Consistent marginals for a spin-(½, ½, 1) Heisenberg strip with three sites, one square and one pentagon per cell

Each cell n ∈ ℤ has spins aₙ, bₙ and cₙ of lengths ½, ½ and 1 (ħ = 1), and

H = Σₙ [aₙ·bₙ + aₙ·bₙ₊₁ + bₙ·aₙ₊₁ + bₙ·cₙ₊₁ + cₙ·aₙ₊₂].

Bound the ground-state energy per cell, e, by requiring a cluster's density matrix to look translation invariant.

Gaps and percentages come from the printed, rounded numbers, unless stated otherwise.

On the consecutive sites a₁, b₁, c₁, a₂, b₂, c₂, a₃ (written a₁…a₃), sharing each term equally among its copies gives

K = (1/2) (a₁·b₁ + a₂·b₂ + b₁·a₂ + b₂·a₃) + a₁·b₂ + b₁·c₂ + c₁·a₃,

whose translates add up to H. The lowest sectors of K begin at −2.9891 for total spin ½ (19 multiplets), −2.950 for 3/2 (24) and −1.962 for 5/2 (16). So e ≥ −2.990 (bounds are verified and rounded outwards). Averaged over translations, the true state has the same reduced density matrix (marginal) on a₁…a₂ and a₂…a₃, and minimizing ⟨K⟩ under that condition raises the bound to −2.830. To see what matters, each row below requires one more operator to have the same mean on all its copies in the cluster. Each was picked for its gain and simplicity, from up to 13 tried at that step.

operator | copies' means in the previous optimal density matrix | e ≥ | part of the full gain so far | lost if only this row is dropped (from unrounded values)
aₙ·cₙ | −0.39, 0.44 | −2.878 | 70% | 38%
aₙ·bₙ | −0.13, −0.31 | −2.857 | 83% | under 0.1%
{aₙ·cₙ, cₙ·aₙ₊₁} (anticommutator) | 0.14, −0.08 | −2.847 | 89% | 0.3%
bₙ·cₙ | −0.05, −0.21 | −2.840 | 94% | 0.8%
aₙ·aₙ₊₁ | 0.103, 0.059 | −2.838 | 95% | 5%
cₙ·aₙ₊₁ | −0.29, −0.12 | −2.831 | 99% | 4%

The multipliers of these conditions add terms that cancel between translates. Rounded, they give the certificate

K′ = 0.55 a₁·b₁ + 0.45 a₂·b₂ + a₁·b₂ + 0.5 b₁·a₂ + 0.5 b₂·a₃ + b₁·c₂ + c₁·a₃ − 0.15 a₁·c₁ + 0.15 a₂·c₂ + 0.05 {a₁·c₁, c₁·a₂} − 0.05 {a₂·c₂, c₂·a₃} + 0.05 b₁·c₁ − 0.05 b₂·c₂ + 0.4 a₁·a₂ − 0.4 a₂·a₃ − 0.1 c₁·a₂ + 0.1 c₂·a₃.

The lowest sectors of K′ begin at −2.841 for total spin ½, −2.829 for 3/2 and −1.905 for 5/2. So e ≥ −2.841. The last row's −2.831 uses the multipliers before rounding, and the full −2.830 uses all the conditions, in separate certificates.

Matrix-product states of bond dimension χ give e ≤ −1.402 (χ = 2), −1.736 (χ = 4), −2.110 (χ = 8), −2.195 (χ = 16) and −2.232 (χ = 32). The best product state found has −1.550, so the correlation energy is about 0.682. The table's three lower bounds impose no condition, equal means for the terms of H, and equal marginals. The gap from the third to −2.232 is given relative to the correlation energy.

best cluster tried of each length | states | no condition | terms of H | marginals | gap | time
a₁…a₃ | 288 | −2.990 | −2.957 | −2.830 | 88% | 0.5 s
b₁…c₃ | 864 | −2.932 | −2.929 | −2.814 | 85% | 0.3 s
a₁…c₃ | 1728 | −2.738 | −2.601 | −2.418 | 27% | 0.7 s
c₁…c₄ | 5184 | −2.580 | −2.514 | −2.340 | 16% | 6 s

Hence −2.340 ≤ e ≤ −2.232. The lower bound comes from the marginals on c₁…c₄, by a separate certificate that is not printed. On c₁…c₄, operators outside H close 62% of the gap left at −2.514.

uncertified mean (a selection) | optimum on 7 spins | on 10 | trial state
aₙ·bₙ | −0.103 | −0.226 | −0.190
aₙ·bₙ₊₁ | −0.718 | −0.198 | −0.143
bₙ·aₙ₊₁ | −0.058 | −0.129 | −0.136
bₙ·cₙ₊₁ | −0.969 | −0.893 | −0.882
cₙ·aₙ₊₂ | −0.982 | −0.893 | −0.882
aₙ·cₙ | −0.037 | 0.150 | 0.143
{aₙ·cₙ, cₙ·aₙ₊₁} | 0.092 | 0.082 | 0.069
bₙ·cₙ | −0.139 | −0.168 | −0.109

The optimum has entropy 2.56 bits on a₁…a₃ but 4.44 on a₁…a₂, a drop that no translation-invariant state can have. On c₁…c₄ the drop is 0.92 bits.